Lower bounds from smaller clusters, for a negative biexciton with hole masses 5 and 1 and electron masses 5, 5 and 1 in a plane

Five point charges move in a continuous plane, with H = Σ pᵢ²/2mᵢ + Σᵢ<ⱼ qᵢqⱼ/rᵢⱼ and ħ = 1. Particles 1 to 5 have charges +1, −1, −1, +1, −1 and masses 5, 5, 5, 1, 1. E is the bottom of the spectrum, at zero total momentum, with identical particles symmetric in space. Labels such as 12 name groups of particles. Bound E by splitting H.

Bounds are rounded outwards (lower ones down, upper ones up). Gaps, and percentages of them, come from the printed numbers.

If H is split into pieces, E is at least the sum of their ground energies. An attraction −g/r with kinetic energy νk²/2, where the momentum k is conjugate to the separation, has the ground energy −2g²/ν. An isolated pair has ν = 1/mᵢ + 1/mⱼ:
attracting pairs | g | ν | energy alone
12, 13 | 1 | 0.4 | −5
15 | 1 | 1.2 | −5/3
24, 34 | 1 | 1.2 | −5/3
45 | 1 | 2 | −1

Drop the repulsions (14, 23, 25, 35) and divide each particle's kinetic energy equally among its attractions. Rounded down, the pairs get ν₁₂ = ν₁₃ = 1/6; ν₁₅ = 17/30; ν₂₄ = ν₃₄ = 13/30; ν₄₅ = 5/6, so E ≥ −2[2 × 1/(1/6) + 1/(17/30) + 2 × 1/(13/30) + 1/(5/6)] ≥ −39.161. Better, particle 1 gives 0.5 to 12 and 0.5 to 13; 2 gives all to 12; 3 gives all to 13; 4 gives 0.5 to 24 and 0.5 to 34; 5 gives 0.5 to 15 and 0.5 to 45. Then ν₁₂ = ν₁₃ = 0.3; ν₁₅ = ν₂₄ = ν₃₄ = ν₄₅ = 0.5, and E ≥ −2[2 × 1/0.3 + 4 × 1/0.5] ≥ −29.334.

At zero total momentum p₁ can be eliminated, and any combination Σcₙpₙ with cⱼ − cᵢ = 1 (and c₁ = 0) is conjugate to the separation of i and j. A semidefinite program picks
k₁₂ = p₂ + 0.3p₃ + 0.509p₄ + 0.361p₅, ν₁₂ = 0.345
k₁₃ = 0.3p₂ + p₃ + 0.509p₄ + 0.361p₅, ν₁₃ = 0.345
k₁₅ = 0.077p₂ + 0.077p₃ + 0.172p₄ + p₅, ν₁₅ = 0.749
k₂₄ = −0.156p₂ + 0.066p₃ + 0.844p₄ + 0.142p₅, ν₂₄ = 0.613
k₃₄ = 0.066p₂ − 0.156p₃ + 0.844p₄ + 0.142p₅, ν₃₄ = 0.613
k₄₅ = −0.024p₂ − 0.024p₃ − 0.378p₄ + 0.622p₅, ν₄₅ = 0.864
To three decimals, Σνk² is 0.399p₂² + 0.399p₃² + 1.198p₄² + 1.198p₅² + 0.399p₂·p₃ + 0.399p₂·p₄ + 0.398p₂·p₅ + 0.399p₃·p₄ + 0.398p₃·p₅ + 0.399p₄·p₅, and twice the kinetic energy is 0.4p₂² + 0.4p₃² + 1.2p₄² + 1.2p₅² + 0.4p₂·p₃ + 0.4p₂·p₄ + 0.4p₂·p₅ + 0.4p₃·p₄ + 0.4p₃·p₅ + 0.4p₄·p₅. Unrounded, the latter minus the former is positive semidefinite. So E ≥ −2[2 × 1/0.345 + 1/0.749 + 2 × 1/0.613 + 1/0.864] ≥ −23.105.

A triple can also keep part of a repulsion. Each takes a positive part of the kinetic form, which fixes its three ν (rounded here, with their shares of the isolated values; the rest of each is spent in triples that lack that pair). Its energy is at least inf (hφ)/φ for its Hamiltonian h and any φ > 0 (Barta). Here log φ is a polynomial of 255 terms in compactified distances, and Bernstein expansions verify the infimum. With optimized shares:
123: potential −0.56/r₁₂ − 0.56/r₁₃ + 0.74/r₂₃, with ν₁₂ = 0.2116 (53%), ν₁₃ = 0.2116 (53%), ν₂₃ = 0.0655 (16%). Its pair 12 alone would have −2.964, and the triple is above −3.0026.
125 (and likewise 135): potential −0.19/r₁₂ − 0.49/r₁₅ + 0.43/r₂₅, with ν₁₂ = 0.07537 (19%), ν₁₅ = 0.47253 (39%), ν₂₅ = 0.26988 (22%). Its pair 15 alone would have −1.016, and the triple is above −1.0297.
124 (and likewise 134): potential −0.25/r₁₂ − 0.45/r₂₄ + 0.49/r₁₄, with ν₁₂ = 0.1049 (26%), ν₂₄ = 0.3336 (28%), ν₁₄ = 0.0862 (7.2%). Its pair 24 alone would have −1.214, and the triple is above −1.2334.
234: potential −0.21/r₂₄ − 0.21/r₃₄ + 0.26/r₂₃, with ν₂₄ = 0.2156 (18%), ν₃₄ = 0.2156 (18%), ν₂₃ = 0.0016 (0.40%). Its pair 24 alone would have −0.4091, and the triple is above −0.4796.
245 (and likewise 345): potential −0.34/r₂₄ − 0.49/r₄₅ + 0.57/r₂₅, with ν₂₄ = 0.3045 (25%), ν₄₅ = 0.6034 (30%), ν₂₅ = 0.0807 (6.7%). Its pair 45 alone would have −0.7958, and the triple is above −0.8052.
145: potential −0.02/r₁₅ − 0.02/r₄₅ + 0.02/r₁₄, with ν₁₅ = 0.03041 (2.5%), ν₄₅ = 0.03195 (1.6%), ν₁₄ = 0.00071 (0.059%). Its pair 15 alone would have −0.0263, and the triple is above −0.0343.
So E ≥ −3.0026 − 2 × 1.0297 − 2 × 1.2334 − 0.4796 − 2 × 0.8052 − 0.0343 ≥ −9.654.

From above, 300 correlated Gaussians give E ≤ −7.374, in ball arithmetic. Relative to that energy:
pieces | E ≥ | gap | seconds
pairs, equal shares | −39.161 | 431% | –
pairs, tuned shares | −29.334 | 298% | –
pairs, mixed momenta | −23.105 | 213% | 0.05
triples | −9.654 | 31% | 230
Thus −9.654 ≤ E ≤ −7.374, from the row for triples. Triples close 86% of the gap that pairs leave.

The rest is uncertified. The triples' own trial energies add up to −9.528, so up to about 5.5% of their gap comes from bounding them, and the rest from the splitting. With the repulsions dropped, the best triples would give about −22.1. In the Gaussian state the repulsion is 2.29 (14), 3.14 (23) and 1.08 (25, 35), or 41% of the pairs' gap of 15.731. Each triple's mean in that state exceeds its bound. The last column is the loss, relative to |E|, of the best splitting without that triple and its copies.
triple | mean | excess, over all copies | loss without it
123 | −2.7874 | 0.2152 | 38%
125 (×2) | −0.8110 | 0.4374 | 15%
124 (×2) | −0.8975 | 0.6718 | 25%
234 | −0.0660 | 0.4136 | 4.5%
245 (×2) | −0.5642 | 0.4820 | 20%
145 | 0.0243 | 0.0586 | under 0.5%

The relaxations' optimal ⟨1/r⟩, beside the Gaussian state's:
pairs | coupling | pairs' optimum | triples' optimum | Gaussians
12, 13 | −1 | 11.6 | 6.2 | 7.15
14 | +1 | dropped | 1.1 | 2.29
15 | −1 | 5.34 | 2.5 | 0.576
23 | +1 | dropped | 1.4 | 3.14
24, 34 | −1 | 6.53 | 3.1 | 2.85
25, 35 | +1 | dropped | 0.80 | 0.541
45 | −1 | 4.63 | 2.0 | 0.685